Frustrated array of π junctions at offset charge 1/2 on the cross-linked ladder: moment bootstrap

On the infinite cross-linked ladder (two legs, with both diagonals in every square), each site has a phase θ and an integer charge n = −i∂/∂θ. A site has 2 leg bonds, 1 rung bond and 2 diagonal bonds. With ν = n − 1/2 and θ_ij = θ_i − θ_j,
H = ½ Σ ν_i² + ¼ Σ_leg cos θ_ij + ½ Σ_rung cos θ_ij + ¼ Σ_diagonal cos θ_ij.
Bound the ground-state energy per site, e.

Bounds and proved ranges are rounded outwards (lower ends down, upper ends up). Gaps come from the rounded bounds.

A first lower bound is an uncertainty relation. Let C + iS = −¼ Σ_leg exp i(θ − θ_j) − ½ exp i(θ − θ_rung) − ¼ Σ_diagonal exp i(θ − θ_j) around a site, so that C² + S² ≤ 9/4. For A = ν − i(1/2)S, A†A ≥ 0 reads ν² ≥ ½C − ¼S². A site's energy is at least ½ν² − ½C ≥ (1/8)C² − ¼C − 9/32, so e ≥ −13/32. Using instead ν² ≥ 1/4 and C ≤ 3/2 gives −5/8.

Trial states give the upper bounds 0.04567 from a mean-field product with ⟨n⟩ = 0.50 and |⟨exp iθ⟩| = 0.62; −0.01562 from a product of clusters of 4 sites; −0.00081, −0.01723, −0.01758 and −0.01759 from matrix-product states of bond dimension 2, 4, 8 and 12.

The bootstrap works with the moments of a large periodic lattice's ground state, which stays a ground state when averaged over the space group, complex conjugation, the global phase and (θ, ν) → (−θ, −ν). Let 1 be a neighbour of site 0 across a leg bond, 2 be a neighbour across a rung bond and 3 be a neighbour across a diagonal bond, with a prime for another such neighbour, and average over the choices. Products are Weyl-ordered. Then
e = ½⟨ν²⟩ + ¼⟨cos(θ₀ − θ₁)⟩ + ¼⟨cos(θ₀ − θ₂)⟩ + ¼⟨cos(θ₀ − θ₃)⟩.
Minimizing this under constraints that the ground state obeys gives a lower bound. For any operators O, the matrix ⟨O†O′⟩ is positive (positivity), and ⟨[H, O]⟩ = 0 (stationarity). As no O can lower the energy, the matrix G(O, O′) = ½⟨O†[H, O′] + O′†[H, O]⟩ is positive too (stability). For example,
⟨[H, ν₀ exp i(θ₀ − θ₁)]⟩ = 1/8 + (1/8)⟨cos(θ₁ − θ₁′)⟩ + ¼⟨cos(θ₁ − θ₂)⟩ + ¼⟨cos(θ₁ − θ₃)⟩ − ⟨ν₀ν₁ cos(θ₀ − θ₁)⟩ + ⟨ν₀² cos(θ₀ − θ₁)⟩ − (1/8)⟨cos(2θ₀ − 2θ₁)⟩ − (1/8)⟨cos(2θ₀ − θ₁ − θ₁′)⟩ − ¼⟨cos(2θ₀ − θ₁ − θ₂)⟩ − ¼⟨cos(2θ₀ − θ₁ − θ₃)⟩ = 0
⟨[H, ν₀ exp i(θ₀ − θ₂)]⟩ = 1/4 + ¼⟨cos(θ₁ − θ₂)⟩ + ¼⟨cos(θ₂ − θ₃)⟩ − ⟨ν₀ν₂ cos(θ₀ − θ₂)⟩ + ⟨ν₀² cos(θ₀ − θ₂)⟩ − ¼⟨cos(2θ₀ − 2θ₂)⟩ − ¼⟨cos(2θ₀ − θ₁ − θ₂)⟩ − ¼⟨cos(2θ₀ − θ₂ − θ₃)⟩ = 0
G(ν, ν) = −¼⟨cos(θ₀ − θ₁)⟩ − ¼⟨cos(θ₀ − θ₂)⟩ − ¼⟨cos(θ₀ − θ₃)⟩
G(exp(iθ), exp(iθ)) = 1/2
G(ν exp(iθ), ν exp(iθ)) = 1/8 + (3/2)⟨ν²⟩ − ¼⟨cos(θ₀ − θ₁)⟩ − ¼⟨cos(θ₀ − θ₂)⟩ − ¼⟨cos(θ₀ − θ₃)⟩
G(exp(iθ), ν exp(iθ)) = 1/4 + ⟨ν²⟩

The first rung is positivity for the operators 1, ν₀, and ν_j and exp ±iθ_0j for the 5 neighbours j of site 0. Later rungs add stationarity and stability, which grow with the moments in use, and these groups of operators (not counting any that the first rung has):
phases (30 operators): exp iθ within seven steps
far (32 operators): ν and exp iθ_ij on bonds with an end within one step
two-step (28 operators): exp iθ_ik for two-step paths ijk that contain site 0
doubles (70 operators): exp 2iθ_ij on bonds at site 0, and exp ±i(θ_ji + θ_jk) for paths ijk that contain site 0
kicks (32 operators): exp iθ_i times 1, ν_i, ν_j or exp iθ_ij on the same bonds
currents (20 operators): ν_i exp ±iθ_ij there
integers: ⟨O†N(N − 1)O′⟩ is positive for phase factors O, as N = n₀ or n₀ + n_j is a whole number
Each dual certificate is checked in interval arithmetic. Its residual is controlled by a priori bounds from ⟨ν²⟩ ≤ 1.8, which holds because e is at most the energy of n = 0.

Each row keeps the earlier constraints. Where there was a choice, the first column shows the gap that each candidate would leave, and the best was taken. Gaps to −0.01759 are relative to the best trial state's gain over the state n = 0, which is 1/8 + 0.01759 = 0.14259.
gap if added | added | moments | largest matrix | e ≥ | gap | seconds (other candidates excluded)
– | first rung | 20 | 17 | −0.11717 | 70% | 0.02
phases 70%, far 68%, two-step 62%, doubles 54%, kicks 49%, currents 49%, integers 42%, stationarity 70%, stability 70% | integers | 151 | 17 | −0.07786 | 42% | 0.06
phases 42%, far 41%, two-step 36%, doubles 31%, kicks 19%, currents 22%, stationarity 42%, stability 42% | kicks | 176 | 32 | −0.04504 | 19% | 0.08
phases 17%, far 19%, two-step 19%, doubles 19%, currents 17%, stationarity 14%, stability 12% | stability | 325 | 32 | −0.03535 | 12% | 0.3
phases 12%, far 12%, two-step 12%, doubles 9.2%, currents 6.6%, stationarity 7.3% | currents | 325 | 37 | −0.02695 | 6.6% | 0.4
phases 6.1%, far 5.1%, two-step 5.4%, doubles 4.5%, stationarity 4.7% | doubles | 1043 | 107 | −0.02394 | 4.5% | 4
phases 4.3%, far 3.4%, two-step 3.5%, stationarity 3.1% | stationarity | 1043 | 107 | −0.02194 | 3.1% | 5
phases 3.0%, far 2.8%, two-step 2.7% | two-step | 1308 | 135 | −0.02145 | 2.7% | 7
phases 2.6%, far 2.6% | far | 1552 | 155 | −0.02133 | 2.6% | 9
– | phases | 1934 | 155 | −0.02126 | 2.6% | 16
The last rung has 159 stationarity equations. Its gap is 41% without integers, 8.3% without stability, 6.2% without kicks, 5.6% without currents, 3.5% without doubles, 3.2% without stationarity, 2.7% without two-step and still 2.6% without far or without phases.

Some optimal moments of the first and last rungs follow. They are uncertified, and quantities at an optimum use their unrounded values. Extremizing a moment on the last rung, with the energy held below the best trial state's, proves a range for it. A dash marks a first-rung moment that isn't in e, or a range that wasn't calculated.
moment | first rung | last rung | proved range
⟨ν²⟩ | 0.089 | 0.272 | 0.268 to 0.283
⟨cos(θ₀ − θ₁)⟩ | −0.19 | −0.07 | −0.38 to 0.19
⟨cos(θ₀ − θ₂)⟩ | −0.27 | −0.48 | −0.60 to −0.07
⟨cos(θ₀ − θ₃)⟩ | −0.187 | −0.073 | –
⟨ν₀ν₁⟩ | – | −0.015 | –
⟨cos(2θ₀ − 2θ₁)⟩ | – | 0.068 | –
At the last optimum, G(exp(iθ), ν exp(iθ))² ≤ G(exp(iθ), exp(iθ)) G(ν exp(iθ), ν exp(iθ)) reads 0.522² ≤ 0.500 × 0.691. In all, −0.02126 ≤ e ≤ −0.01759.

With integers, kicks, stability, currents and doubles added, at other Josephson couplings:
factor | e ≥ | trial state's e | ⟨ν²⟩
1/4 | 0.09212 | 0.09240 | 0.2510 to 0.2549
1/2 | 0.0560 | 0.0575 | 0.253 to 0.268
2 | −0.203 | −0.178 | 0.26 to 0.39
4 | −0.584 | −0.540 | 0.28 to 0.53